³⁰P in the d5/2–s1/2–d3/2 shell model with a quadrupole force, spin 0

³⁰P is modelled as seven protons and seven neutrons outside an inert ¹⁶O core, in the finite basis of the orbits 0d5/2, 1s1/2 and 0d3/2 at ε = 0, 0.9 and 5.1 MeV. They interact only through the force −0.4 MeV·(r₁r₂/b²)² P₂(cos θ₁₂) between distinct nucleons, for oscillator orbitals of length b. Bound E, the lowest of the 2,533 levels with spin I = 0.

Bounds are rounded outwards (lower ones down, upper ones up). Gaps come from the printed numbers, and each set of other percentages is rounded to sum to 100%, counting any unlisted rest.

Diagonal elements of the interaction V, in MeV:
d5/2–d5/2, J = 0…5: −1.12, −0.74, −0.11, 0.46, 0.56, −0.40
d5/2–s1/2, J = 2, 3: 0.16, −0.80 (T = 0) and −0.16, 0.80 (T = 1)
d5/2–d3/2, J = 1…4: −0.87, 0.30, 0.43, −0.40 (T = 0) and −0.70, −0.08, 0.80, −0.16 (T = 1)
s1/2–s1/2, J = 0, 1: 0, 0
s1/2–d3/2, J = 1, 2: −0.80, −0.16 (T = 0) and 0.80, 0.16 (T = 1)
d3/2–d3/2, J = 0…3: −0.98, −0.20, 0.59, −0.20
Between J = 0 pairs in d5/2, s1/2, d3/2, V ≈ [−1.12, −1.39, −0.34; −1.39, 0, −1.13; −0.34, −1.13, −0.98].

Average over all determinants of protons (d5/2)⁶ (s1/2)¹, neutrons (d5/2)⁶ (s1/2)¹. Pair counts times means of the unrounded V, isospin 0 then 1, are 21·(−0.160) + 45·0.224 for d5/2–d5/2 and 6·(−0.400) + 18·0.400 for d5/2–s1/2, with a mean of 0 for the other pair. With Σε = 1.8, this centroid, taken without regard to spin, is 13.32.

H is the sum over 91 pairs of V + (ε₁ + ε₂)/13, whose lowest eigenvalues, with their (J, T), are at least −2.410 (0, 1), −2.382 (1, 0), −1.752 (3, 0) and −1.620 (2, 1). So E ≥ 91·(−2.410) ≥ −219.31. By Yang's bound one pair state holds at most 14·12/(2·24) = 7/2 pairs, so filling the multiplets gives E ≥ (21/2)·(−2.410) + (21/2)·(−2.382) + (49/2)·(−1.752) + (91/2)·(−1.620) ≥ −166.95.

Minimizing ⟨H⟩ over two-body density matrices that obey necessary conditions gives a lower bound. Coupled to good angular momentum, the matrix has 63 entries, with ⟨I²⟩ = 0. D, Q and G require ⟨O†O⟩ ≥ 0 for O = aa, a†a† and a†a, and T1 and T2 require ⟨O†O + OO†⟩ ≥ 0 for a†a†a† and a†a†a, in blocks labelled by the rank and isospin of O. Where a row's optimum clearly violates a block not yet imposed, one is named.
conditions | blocks, largest size | E ≥ | gap | violated eigenvalue | time
D | 10, 5 | −170.89 | 2476% | G(0, 1): −10 | 30 ms
DQ | 20, 5 | −54.82 | 853% | G(0, 1): −3.6 | 50 ms
DG | 22, 8 | −12.61 | 263% | Q(3, 0): −0.17 | 0.1 s
DQG | 32, 8 | −5.48 | 163% | T1(1/2, 1/2): −0.28 | 0.1 s
+T1 | 45, 22 | 0.51 | 79% | T2(1/2, 1/2): −0.088 | 0.3 s
+T2 | 60, 66 | 2.48 | 52% | – | 1 s
From above, diagonalization (69,784 states, 14 s) gives 6.17. So 2.48 ≤ E ≤ 6.17 MeV, with the lower bound from the +T2 row, whose own certificate isn't printed. Gaps to that upper bound are shares of 7.15 MeV, the trial state's gain below the centroid.

In the trial state, the DQG certificate's squares make up its gap of 11.65 MeV (Q 59%, G 41%). Of its 12 G blocks, these matter most. Listed, from unrounded values, are the lowest eigenvalue at the DQ optimum, the MeV lost if the block is dropped, its squares' value in the trial state, and the main transitions in its leading square (where that is well determined).
block | eigenvalue | loss | value | transitions
(1, 1) | −3.02 | 6.5 | 2.11 | 56% d3/2→d5/2, 17% s1/2→s1/2, 17% d5/2→d5/2
(1, 0) | −2.17 | 5.8 | 0.36 | –
(0, 1) | −3.62 | 4.9 | 1.28 | 47% d5/2→d5/2, 33% d3/2→d3/2, 20% s1/2→s1/2
(2, 0) | −2.20 | 0.32 | 0.50 | 43% d3/2→d5/2, 27% s1/2→d3/2, 9% d5/2→s1/2
(2, 1) | −2.71 | 0.16 | 0.32 | 38% s1/2→d5/2, 29% d3/2→d5/2, 26% d3/2→s1/2
(4, 0) | 0.14 | 0.021 | 0.09 | 90% d3/2→d5/2, 7% d5/2→d5/2
(0, 0) | 1.91 | 0.0064 | 0.06 | –

The orbits' occupations (uncertified), and the number of pairs in the fullest J = 0 isotriplet:
optimum | d5/2 | s1/2 | d3/2 | pairs
DQ | 7.77 | 1.86 | 4.38 | 1.09
DQG | 8.13 | 1.97 | 3.90 | 3.06
+T1 | 8.96 | 2.68 | 2.36 | 3.34
+T2 | 9.01 | 2.75 | 2.23 | 2.36
diagonalization | 8.92 | 2.51 | 2.57 | 2.50

With ⟨H⟩ ≤ 6.17 added, the last rung proves that the lowest state has, on average, 6.95 to 11.05 nucleons in d5/2, 0.73 to 3.77 in s1/2 and 0.66 to 4.45 in d3/2. So d5/2 holds at least 0.95 fewer than the 12 of simple filling.